The ground-state spin of Fe₁₄ as a trivalent cage of 4 quadrilaterals, 4 pentagons and 1 hexagon

All 14 sites are Fe³⁺ (s = 5/2). H = Σ J Sᵢ·Sⱼ over 21 bonds (model values, cm⁻¹):
J = 40 on the path 1–2–…–14, 1–6, 1–8, 2–9, 3–14, 4–13, 5–12, 7–11, 10–14
Without diagonalizing, which total spin from 0 to 35 has the least energy E(S)? M is the total Sᶻ.

Bounds are rounded outwards (lower ones down, upper ones up). Differences and the percentage come from the printed bounds.

Lieb–Mattis fails on the loop 2–3–14–10–9–2, with its 5 antiferromagnetic bonds. A best collinear state turns 2, 4, 6, 8, 10, 12, 14 down and frustrates 7–11, 10–14, for an energy −5250 + 2×500 = −4250 and |M| = 0. A matrix-product state certifies E(0) ≤ −5098.5. Any sector with a lower bound above that is out.

Split H − 240M into solvable pieces, whose minima add up to a lower bound. S(A) sums the spins on the sites A, and a ⊗ b → c gives the sizes of two spins and of their sum. M′ is a piece's own M:
  20 S₁·S₂ − 40M′ is least at 5/2 ⊗ 5/2 → 1: 20×(−7.75) − 40×1 = −195; likewise S₁·S₆, S₃·S₄ and S₄·S₅
  40 S₂·S₃ − 80M′ is least at 5/2 ⊗ 5/2 → 1: 40×(−7.75) − 80×1 = −390; likewise S₅·S₆
  20 S₂·S₉ − 40M′ is least at 5/2 ⊗ 5/2 → 1: 20×(−7.75) − 40×1 = −195; likewise S₃·S₁₄, S₅·S₁₂ and S₆·S₇
  20 S₇·S₈ − 40M′ is least at 5/2 ⊗ 5/2 → 1: 20×(−7.75) − 40×1 = −195; likewise S₈·S₉, S₁₂·S₁₃ and S₁₃·S₁₄
  40 S₇·S₁₁ − 80M′ is least at 5/2 ⊗ 5/2 → 1: 40×(−7.75) − 80×1 = −390; likewise S₉·S₁₀, S₁₀·S₁₄ and S₁₁·S₁₂
  40 S₁₀·S₁₁ − 80M′ is least at 5/2 ⊗ 5/2 → 1: 40×(−7.75) − 80×1 = −390
  20 S(1,7)·S(6,8) − 80M′ is least at 5 ⊗ 5 → 3: 20×(−24) − 80×3 = −720; likewise S(1,9)·S(2,8), S(3,13)·S(4,14) and S(4,12)·S(5,13)
Bonds in several pieces get their full J: 2×20 = 40 on 1–2, 1–8, 2–9, 7–8 (and bonds equivalent by symmetry). The pieces' fields total 2×80 + 2×40 = 240 on 1…9, 12, 13, 14; 3×80 = 240 on 10, 11. The sum is −4×195 − 2×390 − 4×195 − 4×195 − 4×390 − 390 − 4×720 = −7950, so at M = S, E(S) ≥ −7950 + 240S. That reaches −5098.5 at S ≈ 11.88, and excludes S ≥ 12.

A moment bound minimizes ⟨H⟩ requiring only ⟨O†O⟩ ≥ 0 for spin polynomials O of a given degree (at degree 3, scalars and vectors on connected sites), and that S² acts as S(S+1) in the moments used. Optimality adds two facts about a sector's lowest state: ⟨[H, Sᵢ·Sⱼ×Sₖ]⟩ = 0, and ⟨[O, [H, O]]⟩ ≥ 0 for O = Σ c Sᵢ·Sⱼ. Certified bounds on E(S) (costs are for S = 0), with a dash where one wasn't run:
S | multiplets | degree 1 (29 moments, <0.1 s) ≥ | degree 2 (1137, 2 s) ≥ | + optimality (1137, 3 s) ≥ | + degree 3 (4530, 34 s) ≥ | trial ≤
0 | 5.6×10⁷ | −6320.2 | −5146.3 | −5137.3 | −5110.8 | −5098.5
1 | 1.7×10⁸ | −6304.4 | −5132.2 | −5122.4 | −5095.7 | −5080.1
2 | 2.6×10⁸ | −6272.9 | −5101.7 | −5091.2 | – | –
3 | 3.4×10⁸ | −6225.5 | −5054.9 | – | – | –
4 | 4.0×10⁸ | −6162.2 | −4991.8 | – | – | –
5 | 4.4×10⁸ | −6083.2 | −4912.3 | – | – | –
6 | 4.5×10⁸ | −5988.2 | −4816.4 | – | – | –
7 | 4.4×10⁸ | −5877.3 | −4703.8 | – | – | –
8 | 4.2×10⁸ | −5750.6 | −4574.6 | – | – | –
9 | 3.8×10⁸ | −5608.0 | −4428.5 | – | – | –
10 | 3.3×10⁸ | −5449.5 | −4265.2 | – | – | –
11 | 2.8×10⁸ | −5275.2 | −4084.6 | – | – | –
The spins not listed are already excluded.

Degree 1 removes none; degree 2 removes S = 3 to 11; optimality removes S = 2; degree 3 removes S = 1. E(0) is enclosed to 12.3 cm⁻¹ (0.24% of 5098.5). So the ground state has S = 0, as the collinear state suggests. The lowest level of another spin lies between −5095.7 + 5098.5 = 2.8 and −5080.1 + 5110.8 = 30.7 cm⁻¹ higher.

Uncertified, symmetrized ⟨Sᵢ·Sⱼ⟩ at S = 0 in the last relaxation (trial state in brackets), for one bond of each symmetry class: −6.84 (−6.83) on 1–2, −6.94 (−6.95) on 1–8, −6.38 (−6.40) on 2–3, −6.53 (−6.54) on 2–9, −6.23 (−6.21) on 7–8, −3.94 (−3.83) on 7–11, −6.98 (−7.10) on 10–11.